Temple and Schur bounds for Fe₄ as a square with coupled diagonals

Sites 1, 3 are Fe³⁺ (s = 5/2); sites 2, 4 are Fe²⁺ (s = 2). H = Σ J Sᵢ·Sⱼ over 6 bonds (model values, cm⁻¹):
J = 60 on 1–3
J = 22 on 1–4
J = 20 on 1–2, 2–3, 3–4
J = 4 on 2–4
Bound E(S), the lowest energy of total spin S, and find the ground state's spin.

Bounds are rounded outwards (lower ones down, upper ones up), and the squared elements w and the terms of Schur's sum are rounded up. Errors and differences come from the printed numbers.

With S(…) summing spins, H is H₀ = 60 S₁·S₃ + 4 S₂·S₄ + 20 S(1,3)·S(2,4) plus V = 2 S₁·S₄. If S(1,3) and S(2,4) have spins a and b, H₀ has Kambe's levels ε = 20 a(a+1) − 8 b(b+1) + 10 S(S+1) − 549. Also 2 S₁·S₄ ≥ −2×2×(5/2 + 1) = −14.

By Weyl, a sector's nth level is at least its nth ε − 14; ρ is this bound for n = 2. Its first Kambe state has ⟨H⟩ = η ≥ E, where each bond of V adds J × projection factors × the dot product of the groups it joins. V's squared elements w to other states follow from 6j symbols, and only nonzero ones are listed. Temple gives E ≥ η − Σw/(ρ − η) if η < ρ. The Schur complement gives E ≥ L if L < ρ and Σ w/(ε − 14 − L) ≤ η − L.

S = 3, 20 multiplets: (a, b) = (1, 4) at ε = −549, (0, 3) at −525, (1, 3) at −485, (2, 4) at −469, …
  η = −549 + 2×(1/2)×(1/2)×(−5) = −551.5, and ρ = −539.
  To (0, 3) at −525: w = 2²×15/4 = 15
  To (1, 3) at −485: w = 2²×27/112 < 0.9643
  To (2, 4) at −469: w = 2²×6 = 24
  To (2, 3) at −405: w = 2²×2/7 < 1.143
  Temple: E ≥ −551.5 − 41.1073/12.5 ≥ −554.789.
  Schur: L = −552.946 works, as 15/13.946 + 0.9643/53.946 + 24/69.946 + 1.143/133.946 ≤ 1.0756 + 0.0179 + 0.3432 + 0.0086 = 1.4453 ≤ 1.446.

S = 0, 5 multiplets: (a, b) = (0, 0) at ε = −549, (1, 1) at −525, (2, 2) at −477, (3, 3) at −405, …
  η = −549 + 0 = −549, and ρ = −539.
  To (1, 1) at −525: w = 2²×35/2 = 70
  Temple: E ≥ −549 − 70/10 ≥ −556.000.
  Schur: L = −553.747 works, as 70/14.747 ≤ 4.7468 ≤ 4.747.

S = 2, 18 multiplets: (a, b) = (1, 3) at ε = −545, (0, 2) at −537, (2, 4) at −529, (1, 2) at −497, …
  η = −545 + 2×(1/2)×(1/2)×(−4) = −547, and ρ = −551.
  To (0, 2) at −537: w = 2²×7 = 28
  To (2, 4) at −529: w = 2²×144/35 < 16.46
  To (1, 2) at −497: w = 2²×2/5 = 1.6
  To (2, 3) at −465: w = 2²×16/5 = 12.8
  To (2, 2) at −417: w = 2²×64/175 < 1.463
  Temple fails, as η ≥ ρ.
  Schur: L = −555.212 works, as 28/4.212 + 16.46/12.212 + 1.6/44.212 + 12.8/76.212 + 1.463/124.212 ≤ 6.6477 + 1.3479 + 0.0362 + 0.168 + 0.0118 = 8.2116 ≤ 8.212.

S = 1, 13 multiplets: (a, b) = (0, 1) at ε = −545, (1, 2) at −537, (1, 1) at −505, (2, 3) at −505, …
  η = −545 + 0 = −545, and ρ = −551.
  To (1, 2) at −537: w = 2²×245/24 < 40.84
  To (1, 1) at −505: w = 2²×35/24 < 5.834
  To (1, 0) at −489: w = 2²×35/6 < 23.34
  Temple fails, as η ≥ ρ.
  Schur: L = −555.24 works, as 40.84/4.24 + 5.834/36.24 + 23.34/52.24 ≤ 9.6321 + 0.161 + 0.4468 = 10.2399 ≤ 10.24.

Diagonalization certifies −552.36222 ≤ E(3) ≤ −552.36221. Errors from that upper end, relative to η − E ≈ −551.5 + 552.36221 = 0.86221, with Schur and Ritz keeping the lowest Kambe states exactly:
  Weyl: ≥ −563 (1234%)
  Temple: ≥ −554.789 (281%)
  1 state: ≥ −552.946 (68%), ≤ −551.5 (100%)
  2 states: ≥ −552.407 (5.2%), ≤ −552.054 (36%)
  3 states: ≥ −552.406 (5.1%), ≤ −552.054 (36%)
  5 states: ≥ −552.36317 (0.11%), ≤ −552.3524 (1.1%)
  9 states: ≥ −552.36222 (<0.01%), ≤ −552.36218 (<0.01%)
Second-order perturbation theory, −551.5 − 15/24 − 0.9643/64 − 24/80 − 1.143/144 ≈ −552.448, is too low by 10% of η − E.

For other spins Weyl gives E(4) ≥ −523 from (0, 4), E(5) ≥ −383 from (1, 4), E(6) ≥ −183 from (2, 4), and no less for the rest. That leaves S = 0, 1, 2 and 3 open. With every sector diagonalized, E(3) ≤ −552.36221 and any other spin has E ≥ −551.7826, so 3 is lowest, by at least 0.57961 cm⁻¹.